Anticommutation bounds for the Kitaev–Heisenberg model on a ring of 13

With Pauli matrices X, Y, Z on 13 sites, H is the sum of
2XᵢXⱼ + YᵢYⱼ + ZᵢZⱼ on i–j = 1–13, 6–7, 8–9, 11–12
XᵢXⱼ + 2YᵢYⱼ + ZᵢZⱼ on i–j = 2–3, 4–5, 10–11, 12–13
XᵢXⱼ + YᵢYⱼ + 2ZᵢZⱼ on i–j = 1–2, 3–4, 5–6, 7–8, 9–10
Bound its lowest eigenvalue E₀.

Bounds, including those on the stars' eigenvalues, are rounded outwards (lower ones down, upper ones up). Percentages come from the printed bounds.

The 39 terms alone give E₀ ≥ −13×2 − 26×1 = −52. If strings P anticommute in pairs, (Σ cP)² = Σ c². Split H into such groups, and add up their minima:
  2X₁X₁₃ + 2Z₁Z₂ ≥ −√8
  Y₁Y₁₃ + Z₁₂Z₁₃ ≥ −√2
  Z₁Z₁₃ + X₁₂X₁₃ ≥ −√2
  2X₆X₇ + 2Z₅Z₆ ≥ −√8
  Y₆Y₇ + X₇X₈ ≥ −√2
  Z₆Z₇ + Y₅Y₆ ≥ −√2
  2X₈X₉ + 2Z₇Z₈ ≥ −√8
  Y₈Y₉ + X₉X₁₀ ≥ −√2
  Z₈Z₉ + Y₇Y₈ ≥ −√2
  2X₁₁X₁₂ + 2Y₁₂Y₁₃ ≥ −√8
  Y₁₁Y₁₂ ≥ −1
  Z₁₁Z₁₂ + X₁₀X₁₁ ≥ −√2
  X₂X₃ + Y₁Y₂ ≥ −√2
  2Y₂Y₃ + 2Z₃Z₄ ≥ −√8
  Z₂Z₃ + X₁X₂ ≥ −√2
  X₄X₅ + Y₃Y₄ ≥ −√2
  2Y₄Y₅ + X₅X₆ ≥ −√5
  Z₄Z₅ + X₃X₄ ≥ −√2
  2Y₁₀Y₁₁ + 2Z₉Z₁₀ ≥ −√8
  Z₁₀Z₁₁ + Y₉Y₁₀ ≥ −√2
So E₀ ≥ −6×√8 − 12×√2 − 1 − √5 ≥ −37.178.

Halving some terms between two groups does better:
  2X₁X₁₃ + 2Z₁Z₂ ≥ −√8
  Y₁Y₁₃ + X₁₂X₁₃ ≥ −√2
  Z₁Z₁₃ + Y₁₂Y₁₃ ≥ −√2
  2X₆X₇ + 2Z₇Z₈ ≥ −√8
  Y₆Y₇ + X₅X₆ ≥ −√2
  Z₆Z₇ + Y₅Y₆ ≥ −√2
  2X₈X₉ + 2Z₉Z₁₀ ≥ −√8
  Y₈Y₉ + X₇X₈ ≥ −√2
  Z₈Z₉ + Y₇Y₈ ≥ −√2
  2X₁₁X₁₂ + 2Y₁₀Y₁₁ ≥ −√8
  Y₁₁Y₁₂ + Z₁₂Z₁₃ ≥ −√2
  Z₁₁Z₁₂ + Y₁₂Y₁₃ ≥ −√2
  X₂X₃ + Y₁Y₂ ≥ −√2
  2Y₂Y₃ + 2Z₃Z₄ ≥ −√8
  Z₂Z₃ + X₁X₂ ≥ −√2
  X₄X₅ + Y₃Y₄ ≥ −√2
  2Y₄Y₅ + 2Z₅Z₆ ≥ −√8
  Z₄Z₅ + X₃X₄ ≥ −√2
  X₁₀X₁₁ + Y₉Y₁₀ ≥ −√2
  Z₁₀Z₁₁ + X₉X₁₀ ≥ −√2
So E₀ ≥ −6×√8 − 14×√2 ≥ −36.770.

Or split H into stars, each with half of each of one site's bonds. Their lowest eigenvalues are at least −2.68 for {1…13}, so E₀ ≥ −34.84.

From above, take a stabilizer state with X₁X₁₃ = Y₁Y₁₃ = X₆X₇ = Y₆Y₇ = X₁₁X₁₂ = Y₁₁Y₁₂ = X₂X₃ = Y₂Y₃ = X₄X₅ = Y₄Y₅ = X₉X₁₀ = Y₉Y₁₀ = −1. Then Z₁Z₁₃ = −X₁X₁₃·Y₁Y₁₃ = −1, Z₆Z₇ = −X₆X₇·Y₆Y₇ = −1, Z₁₁Z₁₂ = −X₁₁X₁₂·Y₁₁Y₁₂ = −1, Z₂Z₃ = −X₂X₃·Y₂Y₃ = −1, Z₄Z₅ = −X₄X₅·Y₄Y₅ = −1 and Z₉Z₁₀ = −X₉X₁₀·Y₉Y₁₀ = −1. The other 21 terms average 0, as each anticommutes with one of these (X₈X₉ with Y₉Y₁₀, Y₈Y₉ with X₉X₁₀, Z₈Z₉ with X₉X₁₀, X₁₀X₁₁ with Y₁₁Y₁₂, Y₁₀Y₁₁ with X₁₁X₁₂, Z₁₀Z₁₁ with X₁₁X₁₂, X₁₂X₁₃ with Y₁Y₁₃, Y₁₂Y₁₃ with X₁X₁₃, …). So E₀ ≤ −6×2 − 12×1 = −24.

A Lanczos vector on 8192 states certifies E₀ ≤ −30.22059. Relative to that upper bound, the groups are 22% off, the stars 15% and the stabilizer state 21%. A moment bound minimizes ⟨H⟩ requiring only ⟨O†O⟩ ≥ 0, for O in the span of 1 and:
  the 39 single Paulis (234 moments after symmetry): E₀ ≥ −50.641, 68% off
  the 39 terms, knowing only which anticommute (Lovász): E₀ ≥ −36.498, 21% off
  the terms, with their true products (663 moments, 0.1 s): E₀ ≥ −34.501, 14% off
  + all strings on a site or bond (1599 moments, 1 s): E₀ ≥ −31.589, 4.5% off

Uncertified means of each type of term:
term | Lovász | last relaxation | a ground state
XX on 1–13, 6–7, 8–9, … | −0.702 | −0.635 | −0.685
YY on 1–13, 6–7, 8–9, … | −0.702 | −0.573 | −0.658
ZZ on 1–13, 6–7, 8–9, … | −0.702 | −0.601 | −0.668
XX on 2–3, 4–5, 10–11, … | −0.702 | −0.573 | −0.658
YY on 2–3, 4–5, 10–11, … | −0.702 | −0.635 | −0.685
ZZ on 2–3, 4–5, 10–11, … | −0.702 | −0.601 | −0.668
XX on 1–2, 3–4, 5–6, … | −0.702 | −0.564 | −0.393
YY on 1–2, 3–4, 5–6, … | −0.702 | −0.564 | −0.393
ZZ on 1–2, 3–4, 5–6, … | −0.702 | −0.639 | −0.473